A heptomino in the magnetic field B = 3

· ■ ■ ■
■ ■ · ·
■ ■ · ·

These unit squares have the origin at the picture's lower left corner. Bound the lowest eigenvalue λ₁ of the continuum (−i∇ − A)², with curl A = B and hard walls.

Bounds, including that on |A|, are rounded outwards (lower ones down, upper ones up). Percentages come from the printed bounds.

The flux is 3×7/2π = 3.34 quanta. Take A = B(0.1x − 0.6y + 0.8, 0.4x − 0.1y − 0.6).

hull corner | A/B | squared
(4, 2) | (0, 0.8) | 0.64
(4, 3) | (−0.6, 0.7) | 0.85
(1, 3) | (−0.9, −0.5) | 1.06
(0, 2) | (−0.4, −0.8) | 0.8
(0, 0) | (0.8, −0.6) | 1
(2, 0) | (1, 0.2) | 1.04

So |A| ≤ 1.03B, and by the triangle inequality no √λₙ moves faster than 1.03 per unit of B. If the bound so carried for level n exceeds Ritz value n − 1, Lehmann–Goerisch restores tight lower bounds below n. Each step thus spends at least one level. At B = 0, where Lehmann–Goerisch starts the chain from Liu's bound on a higher level, 4.6793 ≤ λ₁ ≤ 4.6795. Each row carries one bound to the next field, checks it against the Ritz value below it, and encloses λ₁ there.

at the old B | new B | carried bound | Ritz | λ₁
λ₂₄ ≥ 56.81 | 0.16 | (√56.81 − 0.1648)² ≥ 54.35 | λ₂₃ ≤ 53.48 | 4.681 to 4.682
λ₂₃ ≥ 53.04 | 0.38 | (√53.04 − 0.2266)² ≥ 49.79 | λ₂₂ ≤ 49.50 | 4.688 to 4.690
λ₂₁ ≥ 48.98 | 0.46 | (√48.98 − 0.0824)² ≥ 47.83 | λ₂₀ ≤ 47.59 | 4.693 to 4.694
λ₂₀ ≥ 47.11 | 0.52 | (√47.11 − 0.0618)² ≥ 46.26 | λ₁₉ ≤ 46.00 | 4.697 to 4.698
λ₁₉ ≥ 45.60 | 0.66 | (√45.60 − 0.1442)² ≥ 43.67 | λ₁₈ ≤ 43.40 | 4.708 to 4.709
λ₁₈ ≥ 43.04 | 0.7 | (√43.04 − 0.0412)² ≥ 42.50 | λ₁₇ ≤ 42.23 | 4.712 to 4.713
λ₁₆ ≥ 41.43 | 0.78 | (√41.43 − 0.0824)² ≥ 40.37 | λ₁₅ ≤ 40.07 | 4.720 to 4.721
λ₁₅ ≥ 39.72 | 1.06 | (√39.72 − 0.2884)² ≥ 36.16 | λ₁₄ ≤ 35.86 | 4.754 to 4.755
λ₁₃ ≥ 35.11 | 1.36 | (√35.11 − 0.309)² ≥ 31.54 | λ₁₂ ≤ 31.40 | 4.803 to 4.804
λ₁₂ ≥ 31.14 | 1.64 | (√31.14 − 0.2884)² ≥ 28.00 | λ₁₁ ≤ 27.71 | 4.858 to 4.860
λ₁₁ ≥ 27.60 | 1.7 | (√27.60 − 0.0618)² ≥ 26.95 | λ₁₀ ≤ 26.76 | 4.872 to 4.873
λ₁₀ ≥ 26.67 | 1.76 | (√26.67 − 0.0618)² ≥ 26.03 | λ₉ ≤ 25.78 | 4.886 to 4.887
λ₉ ≥ 25.74 | 2.02 | (√25.74 − 0.2678)² ≥ 23.09 | λ₈ ≤ 22.91 | 4.951 to 4.952
λ₈ ≥ 22.84 | 2.44 | (√22.84 − 0.4326)² ≥ 18.89 | λ₇ ≤ 18.78 | 5.074 to 5.075
λ₇ ≥ 18.75 | 2.68 | (√18.75 − 0.2472)² ≥ 16.67 | λ₆ ≤ 16.47 | 5.154 to 5.155
λ₆ ≥ 16.43 | 2.8 | (√16.43 − 0.1236)² ≥ 15.44 | λ₅ ≤ 15.22 | 5.197 to 5.198
λ₅ ≥ 15.19 | 3 | (√15.19 − 0.206)² ≥ 13.62 | λ₄ ≤ 12.72 | 5.27247 to 5.27275

After 17 steps with 1211 quintic functions (7.2 s), 5.27247 ≤ λ₁ ≤ 5.27275, a width of 0.047% of the magnetic shift, which is about 5.27275 − 4.6793 = 0.59345. Also 8.905 ≤ λ₂ ≤ 8.909 and 10.65 ≤ λ₃ ≤ 10.66. The Landau bound λ₁ ≥ B reaches 57% of λ₁, and the diamagnetic bound, which is the field-free 4.6793, reaches 89%. Uncertified, the field-free state has the position covariance C ≈ [0.136, 0.023; 0.023, 0.169], so its shift B² det C/tr C ≈ 0.663 in the best linear gauge is 1.12 times the true one.